Power iteration with two-sided bounds for the Bose–Hubbard model on a graph of six sites and ten bonds

The bonds ⟨ij⟩ are 1–2, 1–3, 1–4, 2–3, 2–4, 3–5, 3–6, 4–5, 4–6, 5–6. N bosons have H = −Σ t(bᵢ†bⱼ + bⱼ†bᵢ) + Σ U nᵢ(nᵢ − 1)/2. Enclose the lowest eigenvalue E₀ for
  (a) N = 2; t = 1; U = 2
  (b) N = 2; t = 3; U = 8
  (c) N = 2; t = 1; U = 8
  (d) N = 2; t = 2; U = 1

Bounds are rounded outwards (lower ones down, upper ones up). Percentages come from the rounded numbers as printed.

(a) Use the symmetric wavefunction ψ of the N positions, labelled by the sites' occupations. A hop from a site with n bosons then carries a factor n. No off-diagonal element is positive, so by Perron–Frobenius some ground state is nonnegative and has every symmetry. Up to the site permutations (1 5 2 6), (1 2) and (3 4), the amplitudes (with their weights) are ψ₁ on 200000 (4), ψ₂ on 110000 (4), ψ₃ on 101000 (16), ψ₄ on 100010 (8), ψ₅ on 002000 (2), ψ₆ on 001100 (2). The weight w counts the configurations that share an amplitude, times N!/Π nᵢ!. H is symmetric for the squared norm Σ wψ², and ⟨H⟩ = Σ wψ(Hψ)/Σ wψ². On the amplitudes, H acts as
  (Hψ)₁ = 2ψ₁ − 2ψ₂ − 4ψ₃
  (Hψ)₂ = −2ψ₁ − 4ψ₃
  (Hψ)₃ = −ψ₁ − ψ₂ − ψ₃ − 2ψ₄ − ψ₅ − ψ₆
  (Hψ)₄ = −4ψ₃ − 2ψ₄
  (Hψ)₅ = −8ψ₃ + 2ψ₅
  (Hψ)₆ = −8ψ₃

For any positive ψ, E₀ lies between the least and the greatest ratio Hψ/ψ (Collatz–Wielandt), taken entry by entry. A well-chosen constant minus H amplifies the ground state. Apply 2 − H repeatedly, removing common factors. Each row gives valid bounds, rounded outwards, with the first entry that sets each, and the best are kept:
ψ | Hψ | least ratio | greatest ratio
(1, 1, 1, 1, 1, 1) | (−4, −6, −7, −6, −6, −8) | −8.0000 (ψ₆) | −4.0000 (ψ₁)
(6, 8, 9, 8, 8, 10) | (−40, −48, −57, −52, −56, −72) | −7.2000 (ψ₆) | −6.0000 (ψ₂)
(52, 64, 75, 68, 72, 92) | (−324, −404, −491, −436, −456, −600) | −6.5467 (ψ₃) | −6.2307 (ψ₁)
(428, 532, 641, 572, 600, 784) | (−2772, −3420, −4129, −3708, −3928, −5128) | −6.5467 (ψ₅) | −6.4285 (ψ₂)
The last ψ has ⟨H⟩ = −84092560/13005712 ≤ −6.4658.

Hence −6.5467 ≤ E₀ ≤ −6.4658, a gap of 1.3% of the trial energy's depth below the best unsymmetrized configuration (at 0). Numerically (uncertified) E₀ ≈ −6.4660, so the lower bound has over 99% of the slack.

(b) Now
  (Hψ)₁ = 8ψ₁ − 6ψ₂ − 12ψ₃
  (Hψ)₂ = −6ψ₁ − 12ψ₃
  (Hψ)₃ = −3ψ₁ − 3ψ₂ − 3ψ₃ − 6ψ₄ − 3ψ₅ − 3ψ₆
  (Hψ)₄ = −12ψ₃ − 6ψ₄
  (Hψ)₅ = −24ψ₃ + 8ψ₅
  (Hψ)₆ = −24ψ₃

Apply 8 − H repeatedly:
ψ | Hψ | least ratio | greatest ratio
(1, 1, 1, 1, 1, 1) | (−10, −18, −21, −18, −16, −24) | −24.0000 (ψ₆) | −10.0000 (ψ₁)
(18, 26, 29, 26, 24, 32) | (−360, −456, −543, −504, −504, −696) | −21.7500 (ψ₆) | −17.5384 (ψ₂)
(504, 664, 775, 712, 696, 952) | (−9252, −12324, −15045, −13572, −13032, −18600) | −19.5379 (ψ₆) | −18.3571 (ψ₁)
The last ψ has ⟨H⟩ = −368803632/19226640 ≤ −19.1819.

Hence −19.5379 ≤ E₀ ≤ −19.1819, a gap of 1.9% of the trial energy's depth below the best unsymmetrized configuration (at 0). Numerically E₀ ≈ −19.1875, so the lower bound has 98% of the slack.

(c) Now
  (Hψ)₁ = 8ψ₁ − 2ψ₂ − 4ψ₃
  (Hψ)₂ = −2ψ₁ − 4ψ₃
  (Hψ)₃ = −ψ₁ − ψ₂ − ψ₃ − 2ψ₄ − ψ₅ − ψ₆
  (Hψ)₄ = −4ψ₃ − 2ψ₄
  (Hψ)₅ = −8ψ₃ + 8ψ₅
  (Hψ)₆ = −8ψ₃

Apply 6 − H repeatedly:
ψ | Hψ | least ratio | greatest ratio
(1, 1, 1, 1, 1, 1) | (2, −6, −7, −6, 0, −8) | −8.0000 (ψ₆) | 2.0000 (ψ₁)
(4, 12, 13, 12, 6, 14) | (−44, −60, −73, −76, −56, −104) | −11.0000 (ψ₁) | −5.0000 (ψ₂)
(68, 132, 151, 148, 92, 188) | (−324, −740, −927, −900, −472, −1208) | −6.4256 (ψ₆) | −4.7647 (ψ₁)
The last ψ has ⟨H⟩ = (−88128 − 390720 − 2239632 − 1065600 − 86848 − 454208)/(18496 + 69696 + 364816 + 175232 + 16928 + 70688) ≤ −6.0419.

Hence −6.4256 ≤ E₀ ≤ −6.0419, a gap of 6.4% of the trial energy's depth below the best unsymmetrized configuration (at 0). Numerically E₀ ≈ −6.0537, so the lower bound has 97% of the slack.

(d) Now
  (Hψ)₁ = ψ₁ − 4ψ₂ − 8ψ₃
  (Hψ)₂ = −4ψ₁ − 8ψ₃
  (Hψ)₃ = −2ψ₁ − 2ψ₂ − 2ψ₃ − 4ψ₄ − 2ψ₅ − 2ψ₆
  (Hψ)₄ = −8ψ₃ − 4ψ₄
  (Hψ)₅ = −16ψ₃ + ψ₅
  (Hψ)₆ = −16ψ₃

Apply 2 − H repeatedly:
ψ | Hψ | least ratio | greatest ratio
(1, 1, 1, 1, 1, 1) | (−11, −12, −14, −12, −15, −16) | −16.0000 (ψ₆) | −11.0000 (ψ₁)
(13, 14, 16, 14, 17, 18) | (−171, −180, −212, −184, −239, −256) | −14.2223 (ψ₆) | −12.8571 (ψ₂)
(197, 208, 244, 212, 273, 292) | (−2587, −2740, −3276, −2800, −3631, −3904) | −13.4263 (ψ₃) | −13.1319 (ψ₁)
The last ψ has ⟨H⟩ = −26119002/1960006 ≤ −13.3259.

Hence −13.4263 ≤ E₀ ≤ −13.3259, a gap of 0.75% of the trial energy's depth below the best unsymmetrized configuration (at 0). Numerically E₀ ≈ −13.3268, so the lower bound has over 99% of the slack.